4-state Potts model on the stretched triangular lattice, with J₁, J₂, J₃, J₄ and J₅

The infinite stretched triangular lattice consists of the integer points (x, y) with x + y even, with metric R² = x² + 5y². Each site has one of 4 colours s, and H = Σ J δ(sᵢ, sⱼ), counting each pair once, with couplings labelled by symmetry class.

class | R² | example | pairs per site
1 | 4 | (0,0) to (2,0) | 1
2 | 6 | (0,0) to (1,1) | 2
3 | 14 | (0,0) to (3,1) | 2
4 | 16 | (0,0) to (4,0) | 1
5 | 20 | (0,0) to (0,2) | 1

Bound the ground-state energy per site, E₀, for (J₁, J₂, J₃, J₄, J₅) = (20, −11, −4, 3, −4), (12, 11, 5, 5, 1), (8, 8, 8, 7, 1) and (5, 1, 1, 1, 1).

With spatial averages P = ⟨δ(sᵢ, sⱼ)⟩, the energy per site is E = J₁P₁ + 2J₂P₂ + 2J₃P₃ + J₄P₄ + J₅P₅. An inequality that holds in every state of a small cluster can be averaged over all the cluster's symmetry images. That makes it a linear constraint on these moments in any configuration, periodic or not. Below, a, b, c, … are the values on a cluster's sites, in order, and brackets give the classes of their pairs. Each step adds a constraint that the last optimum violates, and minimizes E again. The steps were picked from a wider search, with the final certificate known.

For (20, −11, −4, 3, −4), E = 20P₁ − 22P₂ − 8P₃ + 3P₄ − 4P₅. Term by term, E ≥ −34 at the moments (P₁, P₂, P₃, P₄, P₅) = (0, 1, 1, 0, 1).
On the triangle a (0,0), b (2,0), c (1,1) [ab in class 1; ac, bc in 2], weights 1, 1, −1 give ⟨Σ N²⟩ = 3 + 2P₁ − 4P₂ ≥ 1, or L₁ = 1 + P₁ − 2P₂ ≥ 0. Here N is the total weight of the sites of one colour, and 4 integers with a given sum have the least Σ N² when as equal as possible. It was −1 at the last optimum; now linear programming gives E ≥ −23 at (0, 1/2, 1, 0, 1).
On the triangle a (−2,0), b (0,0), c (1,1) [ab in 1; bc in 2; ac in 3], weights 1, 1, −1 give ⟨Σ N²⟩ = 3 + 2P₁ − 2P₂ − 2P₃ ≥ 1, or L₂ = 1 + P₁ − P₂ − P₃ ≥ 0. It was −1/2; now E ≥ −19 at (0, 1/2, 1/2, 0, 1).
On a (−2,0), b (0,0), c (2,0), d (1,1) [ab, bc in 1; bd, cd in 2; ad in 3; ac in 4], weights 1, 1, 1, −1 give ⟨Σ N²⟩ = 4 + 4P₁ − 4P₂ − 2P₃ + 2P₄ ≥ 1+1, or L₃ = 1 + 2P₁ − 2P₂ − P₃ + P₄ ≥ 0. It was −1/2; now E ≥ −35/2 at (0, 1/2, 1/2, 1/2, 1).
On a (−2,0), b (0,0), c (2,0), d (−1,1), e (1,1) [ab, bc, de in 1; ad, bd, be, ce in 2; ae, cd in 3; ac in 4], weights 1, 1, 1, −1, −1 give ⟨Σ N²⟩ = 5 + 6P₁ − 8P₂ − 4P₃ + 2P₄ ≥ 1, or L₄ = 2 + 3P₁ − 4P₂ − 2P₃ + P₄ ≥ 0. It was −1/2; now E ≥ −16 at (0, 1/2, 1/2, 1, 1).
The certificate is E + 16 = 3L₁ + 4L₄ + 5P₁ + (1 − P₄) + 4(1 − P₅), in which no term is negative. From above, a search of periodic cells suggests colour 1 where x ≡ 0, 1 mod 4; otherwise colour 2 (4-site cell). Per cell 0 of 4, 4 of 8, 4 of 8, 4 of 4 and 4 of 4 pairs are alike, which matches the optimum, so E₀ = −16.
Relative to the ordering energy (a uniformly random configuration’s energy minus this one’s), −11/4 + 16 = 53/4, the gap went 136%, 53%, 23%, 11%, 0, and dropping one constraint reopens it to 11% (L₁) or 11% (L₄). For general couplings the multipliers are 2J₃ − J₂ on L₁, −J₃ on L₄, J₁ + J₂ + J₃ on P₁, −J₃ − J₄ on (1 − P₄) and −J₅ on (1 − P₅). Varying J₂ alone, the proof holds for −16 ≤ J₂ ≤ −8. Below −16 the structure is beaten by colour 1 everywhere, with moments (1, 1, 1, 1, 1).

For (12, 11, 5, 5, 1), E = 12P₁ + 22P₂ + 10P₃ + 5P₄ + P₅. With L₁ to L₄, E ≥ 0 at (0, 0, 0, 0, 0).
On the sites of L₄, unit weights give ⟨Σ N²⟩ = 5 + 6P₁ + 8P₂ + 4P₃ + 2P₄ ≥ 4+1+1+1, or L₅ = −1 + 3P₁ + 4P₂ + 2P₃ + P₄ ≥ 0. It was −1; now E ≥ 4 at (1/3, 0, 0, 0, 0).
On a (1,−1), b (−2,0), c (0,0), d (2,0), e (1,1) [bc, cd in 1; ac, ad, ce, de in 2; ab, be in 3; bd in 4; ae in 5], unit weights give ⟨Σ N²⟩ = 5 + 4P₁ + 8P₂ + 4P₃ + 2P₄ + 2P₅ ≥ 4+1+1+1, or L₆ = −1 + 2P₁ + 4P₂ + 2P₃ + P₄ + P₅ ≥ 0. It was −1/3; now E ≥ 13/3 at (1/3, 0, 0, 0, 1/3).
On a (−2,0), b (0,0), c (2,0), d (−3,1), e (−1,1), f (1,1), g (3,1), k (−2,2), l (0,2), m (2,2), with [ab] for δ(a, b), add these lines, whose means follow the arrows:
  4[ef] + 2([de] + [fg]) + [ab] + [bc] + [kl] + [lm] → 12P₁
  3([be] + [bf] + [el] + [fl]) + [ad] + [ae] + [cf] + [cg] + [dk] + [ek] + [fm] + [gm] → 20P₂
  2([bd] + [bg] + [dl] + [gl]) + [af] + [ce] + [em] + [fk] → 12P₃
  2([df] + [eg]) + [ac] + [km] → 6P₄
  2[bl] → 2P₅
Over 4¹⁰ states the least sum is 6, so L₇ = −3 + 6P₁ + 10P₂ + 6P₃ + 3P₄ + P₅ ≥ 0. It was −2/3; now E ≥ 5 at (0, 0, 0, 1, 0).
The certificate is E − 5 = 2L₅ + L₇ + 4P₂. Take colour 1 at (0,0); colour 2 at (1,3); colour 3 at (0,2); otherwise colour 4, with periods (4,0), (2,2) (4-site cell). Per cell 0 of 4, 0 of 8, 0 of 8, 4 of 4 and 0 of 4 pairs are alike, which matches the optimum, so E₀ = 5.
Relative to the ordering energy, 25/2 − 5 = 15/2, the gap went 67%, 13%, 8.9%, 0, and dropping one constraint reopens it to 8.9% (L₅) or 8.9% (L₇). The simpler choice of colour 1 where x − y ≡ 0 mod 3; colour 2 for 2; otherwise colour 3 (3-site cell) has moments (0, 1/2, 0, 0, 0), so the certificate's nonzero terms are L₅ = 1, L₇ = 2 and P₂ = 1/2, and it lies 2·1 + 2 + 4·(1/2) = 6 above the lower bound.

For (8, 8, 8, 7, 1), E = 8P₁ + 16P₂ + 16P₃ + 7P₄ + P₅. With L₁ to L₇, E ≥ 11/3 at (1/3, 0, 0, 0, 1).
The certificate is E − 11/3 = (4/3)L₇ + (8/3)P₂ + 8P₃ + 3P₄ + (1/3)(1 − P₅). Take colour 1 where x ≡ 0, 2, 7 mod 12; colour 2 for 1, 6, 8; colour 3 for 4, 9, 11; otherwise colour 4 (12-site cell). Per cell 4 of 12, 0 of 24, 0 of 24, 0 of 12 and 12 of 12 pairs are alike, which matches the optimum, so E₀ = 11/3.
Relative to the ordering energy, 12 − 11/3 = 25/3, dropping one constraint reopens the gap to 8.0% (L₇). For general couplings the multipliers are J₁/6 on L₇, (6J₂ − 5J₁)/3 on P₂, 2J₃ − J₁ on P₃, (2J₄ − J₁)/2 on P₄ and (J₁ − 6J₅)/6 on (1 − P₅). Varying J₄ alone, the proof holds for J₄ ≥ 4.

For (5, 1, 1, 1, 1), E = 5P₁ + 2P₂ + 2P₃ + P₄ + P₅. With L₁ to L₇, E ≥ 3/5 at (0, 3/10, 0, 0, 0).
On the sites of L₇, add:
  2[ef] + [ab] + [bc] + [de] + [fg] + [kl] + [lm] → 8P₁
  [ad] + [ae] + [be] + [bf] + [cf] + [cg] + [dk] + [ek] + [el] + [fl] + [fm] + [gm] → 12P₂
  [af] + [bd] + [bg] + [ce] + [dl] + [em] + [fk] + [gl] → 8P₃
  [ac] + [df] + [eg] + [km] → 4P₄
  [ak] + [cm] → 2P₅
Over 4¹⁰ states the least sum is 4, so L₈ = −2 + 4P₁ + 6P₂ + 4P₃ + 2P₄ + P₅ ≥ 0. It was −1/5; now E ≥ 2/3 at (0, 1/3, 0, 0, 0).
The certificate is E − 2/3 = (1/3)L₈ + (11/3)P₁ + (2/3)P₃ + (1/3)P₄ + (2/3)P₅. Take colour 1 where 5x − y ≡ 0 mod 12; colour 2 for 6; colour 3 for 4, 10; otherwise colour 4 (6-site cell). Per cell 0 of 6, 4 of 12, 0 of 12, 0 of 6 and 0 of 6 pairs are alike, which matches the optimum, so E₀ = 2/3.
Relative to the ordering energy, 11/4 − 2/3 = 25/12, the gap went 3.2%, 0, and dropping one constraint reopens it to 3.2% (L₈). As P₂ = 1/3 + (1/6)L₈ − (2/3)P₁ − (2/3)P₃ − (1/3)P₄ − (1/6)P₅, any configuration within ε of E₀ has 1/3 − ε ≤ P₂ ≤ 1/3 + (1/2)ε.

The searches whose results were kept took 1 s.